Two proposed lower bounds for one electron and charges 3/4 and 1/2 at R = 4.4

In atomic units and in the continuum, h = −∇²/2 − 3/(4r₁) − 1/(2r₂), with the centres fixed 4.4 apart. E is its lowest level.
Test these claims.
(a) Each centre binds the electron by at most its own 1s energy, so E ≥ −9/32 − 1/8.
(b) The 1s orbital of the first centre is that atom's exact ground state, so perturbing it to first order gives E ≥ −9/32 − (1/2)·(1 − 4.3·e^(−6.6))/4.4.

Final and intermediate bounds are rounded outwards (lower ones down, upper ones up) unless marked otherwise, with their coefficients and those of P rounded in the safe direction. The gap comes from the printed bounds.

1. A bound that holds. Put ξ = (r₁ + r₂)/4.4, η = (r₂ − r₁)/4.4, x = (1 − η)/2 and ψ = (ξ + c)^σ·e^(βη − pξ)P(x), with σ = 5.5/(2p) − 1. Then hψ/ψ + 2p²/4.4² = (GP/P − f)/(2r₁r₂), where y = 1/(ξ + c),
f = σ[2pc + σ + 1 − 2(p(c² − 1) + cσ)y + (σ − 1)(c² − 1)y²] and GP = x(1 − x)(4(p² − β²)P + 4βP′ − P″) + (1 − 2x)((2β − 1.1)P − P′).
By Barta's inequality, P > 0 and GP ≥ P·max f prove that h is at least −2p²/R², with R the distance between the centres. P comes from the power series, and a polynomial is nonnegative on [0, 1] if its coefficients' running sums are.
At p = 1.99, σ = 5.5/3.98 − 1 ≈ 0.38191, and c = 0.9 gives f ≤ 1.896 + 0.027y + 0.045y² ≤ 1.923 for 0 < y ≤ 1/1.9.
With β = 1.1, P = 1 − 0.823x + 1.052x² + 0.009x³ + 0.579x⁴ + 0.387x⁵ + 0.406x⁶ has GP − 1.923P = 0.002529x + 0.0008748x² + 0.009143x³ + 0.0068658x⁴ − 0.004473x⁵ + 15.9587852x⁶ − 11.4025924x⁷ − 4.4661624x⁸, with running sums 0, 0.002529, 0.0034038, 0.0125468, 0.0194126, 0.0149396, 15.9737248, 4.5711324, 0.10497.
So E ≥ −2·1.99²/4.4² ≥ −0.4092.

2. A trial state. Take e^(−1.8ξ)Y with Y = 1 + η + 1.2η² + 0.5η³. The volume element is (ξ² − η²)dξ dη. So for charges Z₁ and Z₂ and a decay rate w in ξ, ⟨h⟩ = 2⟨w²(ξ² − 1) + (1 − η²)Y′²/Y² − R(Z₁ + Z₂)ξ − R(Z₁ − Z₂)η⟩/(R²⟨ξ² − η²⟩), with separate averages over ξ and η. The weight e^(−3.6ξ) on ξ > 1 gives ⟨ξ⟩ = 23/18 and ⟨ξ²⟩ = 277/162. Also
Y² = 1 + 2η + 3.4η² + 3.4η³ + 2.44η⁴ + 1.2η⁵ + 0.25η⁶ and (1 − η²)Y′² = 1 + 4.8η + 7.76η² + 2.4η³ − 6.51η⁴ − 7.2η⁵ − 2.25η⁶.
The weight Y² has mean 27899/10500 on |η| < 1, and gives ⟨η⟩ = 15940/27899, ⟨η²⟩ = 43775/83697 and ⟨(1 − η²)Y′²/Y²⟩ = 20614/27899. So
⟨h⟩ ≈ 2(1.8²·0.7099 + 0.73888 − 5.5·1.2778 − 1.1·0.57135)/(4.4²(1.7099 − 0.52302)), and ⟨h⟩ ≤ −0.4019.

3. The claims.
(a) comes to about −0.4062, which the bounds here don't decide. The argument fails. Each 1s energy uses the whole kinetic energy, and h has it only once.
(b) comes to −0.3943 (rounded down), and is false: the trial state lies at least 0.0076 below it. E is concave in the second charge, so its tangent is an upper bound.

Result: −0.4092 ≤ E ≤ −0.4019. The gap is 1.8% of the trial state's total binding, 0.4019.